Building the Kantorovich potential of five electrons on 12 sites of a triangular lattice

A finite lattice model has five electrons, at most one per site. Along two unit vectors at 60°, the sites are A (3,0), B (1,1), C (2,1), D (1,2), E (2,2), F (0,3), G (1,3), H (2,3), J (3,3), K (4,3), L (0,4), M (1,4):

     A
  B C
   D E
  F G H J K
   L M

The Coulomb pair energy 100/r is rounded to w = 100, 58, 50, 38, 33, 29, 28, 25, 23 at squared distances r² = 1, 3, 4, 7, 9, 12, 13, 16, 19. The mean occupations are ρ = A 0.6, B 0.2, C 0.2, D 0.4, E 0.4, F 0.4, G 0.4, H 0.2, J 0.2, K 0.8, L 0.6, M 0.6. A plan is a mixture of configurations (lists of occupied sites) with these means, and V is the least mean repulsion of any plan. No quantum state with these occupations has less.

The pair energies are
   B   C   D   E   F   G   H   J   K   L   M
A 58 100  50  58  33  38  38  33  28  28  29
B    100 100  58  58  50  38  29  23  38  33
C        100 100  50  58  50  38  29  38  38
D            100 100 100  58  38  28  58  50
E                 58 100 100  58  38  50  58
F                    100  50  33  25 100  58
G                        100  50  33 100 100
H                            100  50  58 100
J                                100  38  58
K                                     28  38
L                                        100

Given any potential u on the sites, call a configuration's repulsion minus its sum of u its net energy. If c is the lowest of the 792 net energies, averaging gives V ≥ c + Σ u_i ρ_i. Start from the Hartree potential Σ_{j≠i} w_ij ρ_j, rounded: u = A 174, B 236, C 290, D 296, E 296, F 276, G 341, H 318, J 262, K 146, L 257, M 260. The lowest is CFGHJ, with c = 629 − 290 − 276 − 341 − 318 − 262 = −858, so V ≥ −858 + 1236.2 = 378.2.

If every lowest configuration has at most k electrons in a set S, but ρ(S) > k, raising u on S by δ gains δ(ρ(S) − k), until a fuller configuration ties. Each step scans many sets for an S with a large gain. It lists the configurations that are lowest, then one that ties with them soonest and its present net energy.
1. S = ADEGK has ρ = 2.6 but gets 1 from CFGHJ. CDGJL has 2 there, at 618 − 290 − 296 − 341 − 262 − 257 = −828, so δ = 30. Now u = (204, 236, 290, 326, 326, 276, 371, 318, 262, 176, 257, 260), c = −888, V ≥ 426.2.
2. S = ABCDEFGKLM has ρ = 4.6 but gets at most 4 from CDGJL, CFGHJ. CDGKM has 5 there, at 574 − 290 − 326 − 371 − 176 − 260 = −849, so δ = 39. Now u = (243, 275, 329, 365, 365, 315, 410, 318, 262, 215, 296, 299), c = −1044, V ≥ 449.6.
3. S = LM has ρ = 1.2 but gets 1 from CDGJL, CDGKM. CDKLM has 2 there, at 507 − 329 − 365 − 215 − 296 − 299 = −997, so δ = 47. Now u = (243, 275, 329, 365, 365, 315, 410, 318, 262, 215, 343, 346), c = −1091, V ≥ 459.
4. S = ABFHJKLM has ρ = 3.6 but gets at most 3 from CDGJL, CDGKM, CDKLM. BEKLM has 4 there, at 464 − 275 − 365 − 215 − 343 − 346 = −1080, so δ = 11. Now u = (254, 286, 329, 365, 365, 326, 410, 329, 273, 226, 354, 357), c = −1124, V ≥ 465.6.
5. S = AFHK has ρ = 2 but gets 1 from BEKLM, CDKLM. ADKLM has 2 there, at 437 − 254 − 365 − 226 − 354 − 357 = −1119, so δ = 5. Now u = (259, 286, 329, 365, 365, 331, 410, 334, 273, 231, 354, 357), c = −1129, V ≥ 470.6.
6. S = ACEH has ρ = 1.4 but gets 1 from ADKLM, BEKLM, CDKLM, CFGKM. CEFKM has 2 there, at 492 − 329 − 365 − 331 − 231 − 357 = −1121, so δ = 8. Now u = (267, 286, 337, 365, 373, 331, 410, 342, 273, 231, 354, 357), c = −1137, V ≥ 473.8.
7. S = AEGH has ρ = 1.6 but gets at most 1 from ADKLM, BEKLM, CDKLM, CEFKM, CFGKM. ADGJL has 2 there, at 533 − 267 − 365 − 410 − 273 − 354 = −1136, so δ = 1. Now u = (268, 286, 337, 365, 374, 331, 411, 343, 273, 231, 354, 357), c = −1138, V ≥ 474.4.
8. S = H has ρ = 0.2 but gets none from ADGJL, ADGKL, ADGKM, ADKLM, AEFKM, BEGKL, BEKLM, CEFKM, CFGKM. ADHKL has 1 there, at 424 − 268 − 365 − 343 − 231 − 354 = −1137, so δ = 1. Now u = (268, 286, 337, 365, 374, 331, 411, 344, 273, 231, 354, 357), c = −1138, V ≥ 474.6.

The lowest configurations can now be mixed into ρ, and such a plan attains the bound:
probability | configuration | repulsion | sum of u
0.2 | ADGJL | 50 + 38 + 33 + 28 + 100 + 38 + 58 + 50 + 100 + 38 = 533 | 1671
0.2 | ADHKL | 50 + 38 + 28 + 28 + 58 + 28 + 58 + 50 + 58 + 28 = 424 | 1562
0.2 | AEFKM | 58 + 33 + 28 + 29 + 58 + 38 + 58 + 25 + 58 + 38 = 423 | 1561
0.2 | BEKLM | 58 + 23 + 38 + 33 + 38 + 50 + 58 + 28 + 38 + 100 = 464 | 1602
0.2 | CFGKM | 50 + 58 + 29 + 38 + 100 + 25 + 58 + 33 + 100 + 38 = 529 | 1667
Hence V = 0.2·533 + 0.2·424 + 0.2·423 + 0.2·464 + 0.2·529 = 474.6, which is 143.72 below the mean field, Σ_{i<j} w_ij ρ_i ρ_j = 618.32. Relative to that 143.72, the gap was 67% initially, 17% after step 2, 6.3% after step 4, 0.56% after step 6 and 0.14% after step 7.